¹⁰⁶I in the g9/2–d5/2 shell model with a surface delta force

¹⁰⁶I is modelled as 13 protons and 13 neutrons outside an inert ⁸⁰Zr core, in the finite basis of the orbits 0g9/2 and 1d5/2 at ε = 0 and 3 MeV. They interact only through the surface delta force −4πA δ(Ω₁₂), with all radial integrals set to 1 and A = 0.2 MeV for pairs of isospin 0 and 0.3 MeV for isospin 1. Bound the ground-state energy E, the lowest of 21,396 levels.

After allowing for any numerical error, bounds are rounded outwards (lower ones down, upper ones up). Gaps come from the printed numbers, and each set of other percentages is rounded to sum to 100%, counting any unlisted rest.

Diagonal elements of the interaction V, in MeV:
g9/2–g9/2, J = 0…9: −1.50, −0.52, −0.36, −0.22, −0.19, −0.18, −0.11, −0.20, −0.06, −0.36
g9/2–d5/2, J = 2…7: −0.38, −0.33, −0.04, −0.35, −0.01, −0.63 (T = 0) and −0.86, 0, −0.31, 0, −0.15, 0 (T = 1)
d5/2–d5/2, J = 0…5: −0.90, −0.33, −0.21, −0.18, −0.09, −0.29
Between J = 0 pairs in g9/2, d5/2, V ≈ [−1.50, −1.16; −1.16, −0.90].

Average over all determinants of protons (g9/2)¹⁰ (d5/2)³, neutrons (g9/2)¹⁰ (d5/2)³. Pair counts times means of the unrounded V, isospin 0 then 1, are 55·(−0.2727) + 135·(−0.1667) for g9/2–g9/2, 30·(−0.3000) + 90·(−0.1500) for g9/2–d5/2 and 5.25·(−0.2571) + 9.75·(−0.1800) for d5/2–d5/2. With Σε = 18, this centroid gives E ≤ −45.10.

H is the sum over 325 pairs of V + (ε₁ + ε₂)/25, whose lowest eigenvalues, with their (J, T), are at least −2.316 (0, 1), −1.324 (2, 1), −0.762 (1, 0), −0.740 (7, 0), −0.687 (5, 0), −0.630 (3, 0), −0.498 (4, 1) and −0.363 (9, 0). So E ≥ 325·(−2.316) ≥ −752.70. By Yang's bound one pair state holds at most 26·8/(2·32) = 13/4 pairs, so filling the multiplets gives E ≥ (39/4)·(−2.316) + (195/4)·(−1.324) + (39/4)·(−0.762) + (195/4)·(−0.740) + (143/4)·(−0.687) + (91/4)·(−0.630) + (351/4)·(−0.498) + (247/4)·(−0.363) ≥ −235.64.

Minimizing ⟨H⟩ over two-body density matrices that obey necessary conditions gives a lower bound. Coupled to good angular momentum, the matrix has 44 entries. D, Q and G require ⟨O†O⟩ ≥ 0 for O = aa, a†a† and a†a, and T1 and T2 require ⟨O†O + OO†⟩ ≥ 0 for a†a†a† and a†a†a, in blocks labelled by the rank and isospin of O. Where a row's optimum clearly violates a block not yet imposed, one is named.
conditions | blocks, largest size | E ≥ | gap | violated eigenvalue | time
D | 16, 3 | −752.53 | 25532% | G(1, 0): −21 | 10 ms
DQ | 32, 3 | −69.01 | 766% | G(1, 0): −1.3 | 40 ms
DG | 36, 4 | −51.32 | 125% | Q(0, 1): −0.34 | 70 ms
DQG | 52, 4 | −49.72 | 67% | T2(1/2, 1/2): −0.076 | 80 ms
+T1 | 76, 16 | −49.72 | 67% | T2(1/2, 1/2): −0.076 | 0.2 s
+T2 | 103, 50 | −48.87 | 37% | – | 0.6 s
From above, Hartree–Fock (0.3 s) gives −46.22 and diagonalization (21,396 states, 9 s) gives −47.86. So −48.87 ≤ E ≤ −47.86 MeV, with the lower bound from the +T2 row, whose own certificate isn't printed. Gaps to that upper bound are shares of 2.76 MeV, the trial state's gain below the centroid.

In the trial state, the DQG certificate's squares make up its gap of 1.86 MeV (G 80%, Q 20%). Of its 20 G blocks, these matter most. Listed, from unrounded values, are the lowest eigenvalue at the DQ optimum, the MeV lost if the block is dropped, its squares' value in the trial state, and the main transitions in its leading square.
block | eigenvalue | loss | value | transitions
(0, 1) | 0.30 | 1.1 | 0.46 | 72% g9/2→g9/2, 28% d5/2→d5/2
(5, 0) | −1.25 | 0.70 | 0.13 | 49% d5/2→g9/2, 33% d5/2→d5/2, 13% g9/2→g9/2
(3, 0) | −1.25 | 0.53 | 0.09 | 65% d5/2→g9/2, 27% g9/2→g9/2, 4% d5/2→d5/2
(2, 0) | −0.73 | 0.28 | 0.12 | 82% d5/2→g9/2, 13% g9/2→d5/2, 4% g9/2→g9/2
(1, 0) | −1.25 | 0.25 | 0.004 | 92% g9/2→g9/2, 8% d5/2→d5/2
(2, 1) | −0.12 | 0.24 | 0.20 | 86% d5/2→g9/2, 10% g9/2→g9/2
(7, 0) | −0.73 | 0.22 | 0.10 | 87% d5/2→g9/2, 9% g9/2→d5/2
(5, 1) | −0.21 | 0.045 | 0.23 | 53% d5/2→g9/2, 28% g9/2→g9/2, 16% d5/2→d5/2

The orbits' occupations (uncertified), and the number of pairs in the fullest J = 0 isotriplet, with I the total spin:
optimum | g9/2 | d5/2 | pairs | ⟨I²⟩
DQ | 17.75 | 8.25 | 16.60 | −354.0
DQG | 18.99 | 7.01 | 4.16 | 0.02
+T1 | 18.99 | 7.01 | 4.16 | 0.02
+T2 | 19.32 | 6.68 | 3.49 | 1.1
Hartree–Fock | 19.71 | 6.29 | 2.92 | 19.1
diagonalization | 19.56 | 6.44 | 3.33 | 0

With ⟨H⟩ ≤ −47.86 added, the last rung proves that the lowest state has, on average, 18.19 to 19.91 nucleons in g9/2 and 6.09 to 7.81 in d5/2. So g9/2 holds at least 0.09 fewer than the 20 of simple filling.